A sum of squares for two coupled anharmonic coordinates

(a) A particle in two dimensions has H = −∇² + V with V = 9x⁴ − x³y + 4y⁴ + y²/4 (ħ²/2m = 1). E₀ is its lowest energy. Enclose E₀ between a sum of squares and a Gaussian.
(b) As in (a), with V = 9x⁴ − 4x³y + 4y⁴ + y²/4.
(c) As in (a), with V = 9x⁴ − 9x³y + 4y⁴ + y²/4.

Bounds are rounded outwards (lower ones down, upper ones up). Gaps and percentages come from the rounded numbers as printed.

(a) For any real vector field W, H = ΣAᵢ†Aᵢ + U with Aᵢ = ∂ᵢ + Wᵢ and U = V + div W − |W|². So E₀ ≥ min U.

W = (3x/2, 3y/2) has div W = 3 and |W|² = 9x²/4 + 9y²/4, so
  U = 9x⁴ − x³y + 4y⁴ − 9x²/4 − 2y² + 3
    = 9(x² − xy/18 − y²/18 − 1/8)² + (143/36)(−xy/143 + y² − 153/572)² + (139/143)(xy − 10/139)² + 1429/556
and E₀ ≥ 1429/556 > 2.57.

W = (2x, 3y/2) has div W = 7/2 and |W|² = 4x² + 9y²/4, so
  U = 9x⁴ − x³y + 4y⁴ − 4x² − 2y² + 7/2
    = 9(x² − xy/18 − y²/18 − 2/9)² + (143/36)(−xy/143 + y² − 40/143)² + (139/143)(xy − 17/139)² + 759/278
and E₀ ≥ 759/278 > 2.73.

Upper bound. Let ψ² be Gaussian with covariance C = [[α, κ], [κ, β]] and mean 0, so that its kinetic energy is tr C⁻¹/4. Here ⟨V⟩ = 27α² − 3ακ + 12β² + β/4. With α = 1/6, β = 1/4 and κ = 1/300, E₀ ≤ (5625/3749 + 3750/3749) + (3/4 − 1/600 + 3/4 + 1/16) < 4.07.

So 2.73 ≤ E₀ ≤ 4.07, a gap of 34% of the zero-point energy. Numerically (uncertified) E₀ ≈ 3.944. On the same scale the lower bounds 2.57 and 2.73 miss it by 35% and 31%, and the upper by 3.2%.

(b) W = (3x/2, 3y/2) has div W = 3 and |W|² = 9x²/4 + 9y²/4, so
  U = 9x⁴ − 4x³y + 4y⁴ − 9x²/4 − 2y² + 3
    = 9(x² − 2xy/9 − y²/18 − 1/8)² + (143/36)(−4xy/143 + y² − 153/572)² + (79/143)(xy − 40/79)² + 769/316
and E₀ ≥ 769/316 > 2.43.

W = (13x/6 − y/6, 3y/2 − x/6) has div W = 11/3 and |W|² = 85x²/18 − 11xy/9 + 41y²/18, so
  U = 9x⁴ − 4x³y + 4y⁴ − 85x²/18 + 11xy/9 − 73y²/36 + 11/3
    = 9(x² − 2xy/9 − y²/36 − 85/324)² + (575/144)(−8xy/575 + y² − 1399/5175)² + (63/1150)(xy + 739/567)² + 13586/5103
and E₀ ≥ 13586/5103 > 2.66.

Upper bound. Here ⟨V⟩ = 27α² − 12ακ + 12β² + β/4. With α = 1/6, β = 1/4 and κ = 1/60, E₀ ≤ (225/149 + 150/149) + (3/4 − 1/30 + 3/4 + 1/16) < 4.05.

So 2.66 ≤ E₀ ≤ 4.05, a gap of 35% of the zero-point energy. Numerically (uncertified) E₀ ≈ 3.929. On the same scale the lower bounds 2.43 and 2.66 miss it by 38% and 32%, and the upper by 3.1%.

(c) W = (x, y) has div W = 2 and |W|² = x² + y², so
  U = 9x⁴ − 9x³y + 4y⁴ − x² − 3y²/4 + 2
    = 9(x² − xy/2 − y²/6 − 1/12)² + (15/4)(−xy/5 + y² − 1/5)² + (3/5)(xy − 1/24)² + (1/2)(x − y)² + 343/192
and E₀ ≥ 343/192 > 1.78.

W = (2x − y/3, 5y/3 − x/3) has div W = 11/3 and |W|² = 37x²/9 − 22xy/9 + 26y²/9, so
  U = 9x⁴ − 9x³y + 4y⁴ − 37x²/9 + 22xy/9 − 95y²/36 + 11/3
    = 9(x² − xy/2 − 5y²/36 − 77/324)² + (551/144)(−90xy/551 + y² − 2203/4959)² + (163/1102)(xy − 412/1467)² + (1/6)(x − y/2)² + y²/8 + 63151/26406
and E₀ ≥ 63151/26406 > 2.39.

Upper bound. Here ⟨V⟩ = 27α² − 27ακ + 12β² + β/4. With α = 1/5, β = 1/5 and κ = 1/25, E₀ ≤ (125/96 + 125/96) + (27/25 − 27/125 + 12/25 + 1/20) = 23989/6000 < 4.00.

So 2.39 ≤ E₀ ≤ 4.00, a gap of 42% of the zero-point energy. Numerically (uncertified) E₀ ≈ 3.855. On the same scale the lower bounds 1.78 and 2.39 miss it by 54% and 38%, and the upper by 3.8%.